Magnetization steps of spins 1/2 on a polyhedron of 8 triangles and 8 quadrilaterals

All 14 sites have spin s = 1/2. H = Σ J Sᵢ·Sⱼ over 28 bonds:
J = 1 on the path 1–2–…–14, 1–3, 1–13, 2–4, 2–14, 3–11, 5–11, 5–14, 6–11, 6–14, 7–10, 8–10, 8–14, 9–12, 11–13, 12–14
Bound the lowest energy E(S) of each total spin. With M the total Sᶻ, which M are provably the ground state's in H − hM?

Bounds on E(S) are rounded outwards (lower ones down, upper ones up), and the largest ε is rounded up. Gaps, steps and percentages come from the printed numbers.

The polarized state has E(7) = 28×0.25 = 7. A magnon Σ uᵢS⁻ᵢ lowers this by ε if εuᵢ = Σⱼ J sⱼ(uᵢ − uⱼ). Here Σⱼ J sⱼ is 1.5 on {1,4,7,9}, 2 on {2,3,5,6,8,10,12,13} and 3 on {11,14}, which leads to ε(ε − 1)(ε − 2)²(ε − 5/2)(ε − 7/2)(ε² − 4ε + 7/2)(ε³ − (11/2)ε² + (17/2)ε − 11/4)(ε³ − (15/2)ε² + (33/2)ε − 21/2) = 0. The largest ε is the top root of ε³ − (15/2)ε² + (33/2)ε − 21/2, just under 4.1008. Magnons are bosons whose hard cores and SᶻSᶻ repulsion (J > 0) only raise the energy, so E(7 − k) ≥ 7 − 4.1008k, and ε is the saturation field.

For S = 2, split H − (3/2)M into solvable pieces and their symmetry images, whose minima add up to a lower bound. S(A) sums the spins on the sites A, and a ⊗ b → c gives the sizes of two spins and of their sum. M′ is a piece's own M:
  (1/3) S₁·S₁₃ − (1/3)M′ is least at 1/2 ⊗ 1/2 → 0: (1/3)×(−3/4) − (1/3)×0 = −1/4; likewise S₄·S₅, S₆·S₇ and S₉·S₁₂
  (1/3) S₅·S₆ − (1/3)M′ is least at 1/2 ⊗ 1/2 → 0: (1/3)×(−3/4) − (1/3)×0 = −1/4; likewise S₁₂·S₁₃
  (1/3) S₁₁·S(3,5,6,10,12,13) is least at 1/2 ⊗ 3 → 5/2: (1/3)×(−2) = −2/3; likewise S₁₄·S(2,5,6,8,12,13)
  (1/4) S(1,2,3)² − (1/3)M′ is least at spin 1/2: (1/4)×(3/4) − (1/3)×(1/2) = 1/48; likewise S(2,3,4)², S(7,8,10)² and S(8,9,10)²
  (1/6) S(5,6,11)² − (1/12)M′ is least at spin 1/2: (1/6)×(3/4) − (1/12)×(1/2) = 1/12; likewise S(5,6,14)², S(11,12,13)² and S(12,13,14)²
  (1/6) S(1,4)·S(2,3) − (1/6)M′ is least at 1 ⊗ 1 → 0: (1/6)×(−2) − (1/6)×0 = −1/3; likewise S(7,9)·S(8,10)
  (1/3) S(1,11)·S(3,13) − (1/3)M′ is least at 1 ⊗ 1 → 0: (1/3)×(−2) − (1/3)×0 = −2/3 [8 images]
Bonds in several pieces get their full J: 1/2 + 1/3 + 1/6 = 1 on 1–2; 3×1/3 = 1 on 1–13, 2–14, 5–6, 5–11; 2×1/2 = 1 on 2–3 (and bonds equivalent by symmetry). The pieces' fields total 4×1/3 + 1/6 = 3/2 on 1, 2, 3, 4, 7, 8, 9, 10; 4×1/3 + 2×1/12 = 3/2 on 5, 6, 11, 12, 13, 14. Subtract the squares' s(s+1) terms, 15/4. The sum is −4×1/4 − 2×1/4 − 2×2/3 + 4×1/48 + 4×1/12 − 2×1/3 − 8×2/3 − 15/4 = −73/6, so at M = S, E(S) ≥ −73/6 + (3/2)S.

A moment bound minimizes ⟨H⟩ requiring only ⟨O†O⟩ ≥ 0 for spin polynomials O of a given degree, and that S² acts as S(S+1) in the moments used. From degree 2 it also uses two facts about a sector's lowest state: ⟨[H, Sᵢ·Sⱼ×Sₖ]⟩ = 0, and ⟨[O, [H, O]]⟩ ≥ 0 for O = Σ c Sᵢ·Sⱼ. At S = 2 the sizes are 22 (<0.1 s) and 487 (1 s) moments. Certified bounds on E(S), with the pieces retuned for each S:
S | multiplets | magnons ≥ | pieces ≥ | degree 1 ≥ | degree 2 ≥ | trial ≤
6 | 13 | 2.899 | 2.750 | −6.312 | 2.899 | 2.900
5 | 77 | −1.202 | −1.250 | −9.040 | −0.577 | −0.534
4 | 273 | −5.303 | −4.625 | −11.274 | −3.099 | −2.950
3 | 637 | −9.404 | −7.334 | −13.039 | −5.153 | −4.987
2 | 1001 | −13.504 | −9.167 | −14.349 | −6.719 | −6.527
1 | 1001 | −17.605 | −10.000 | −14.839 | −7.750 | −7.677
0 | 429 | −21.706 | −10.000 | −13.737 | −7.614 | −7.316

Relative to the spectrum's width, about 7 + 7.677 = 14.677, the worst gaps to the trial energies are 98.0% for magnons (at S = 0), 18% for pieces (at S = 0), 63% for degree 1 (at S = 6) and 2.0% for degree 2 (at S = 0).

M = S is lowest wherever its trial energy − hS is below the lower bound − hS′ of every other spin S′. That proves these steps below saturation:
  M = 1 between h = 0 and −6.719 + 7.677 = 0.958
  M = 2 between h = −6.527 + 7.75 = 1.223 and −5.153 + 6.527 = 1.374
  M = 3 between h = −4.987 + 6.719 = 1.732 and −3.099 + 4.987 = 1.888
  M = 4 between h = −2.95 + 5.153 = 2.203 and −0.577 + 2.95 = 2.373
  M = 5 between h = −0.534 + 3.099 = 2.565 and 2.899 + 0.534 = 3.433
  M = 6 between h = 2.9 + 0.577 = 3.477 and 7 − 2.9 = 4.1
The widest of these, at 1/7 of the full M, spans 23% of the saturation field. With the upper and lower bounds swapped, the same test shows that S = 0 is never lowest at any h ≥ 0.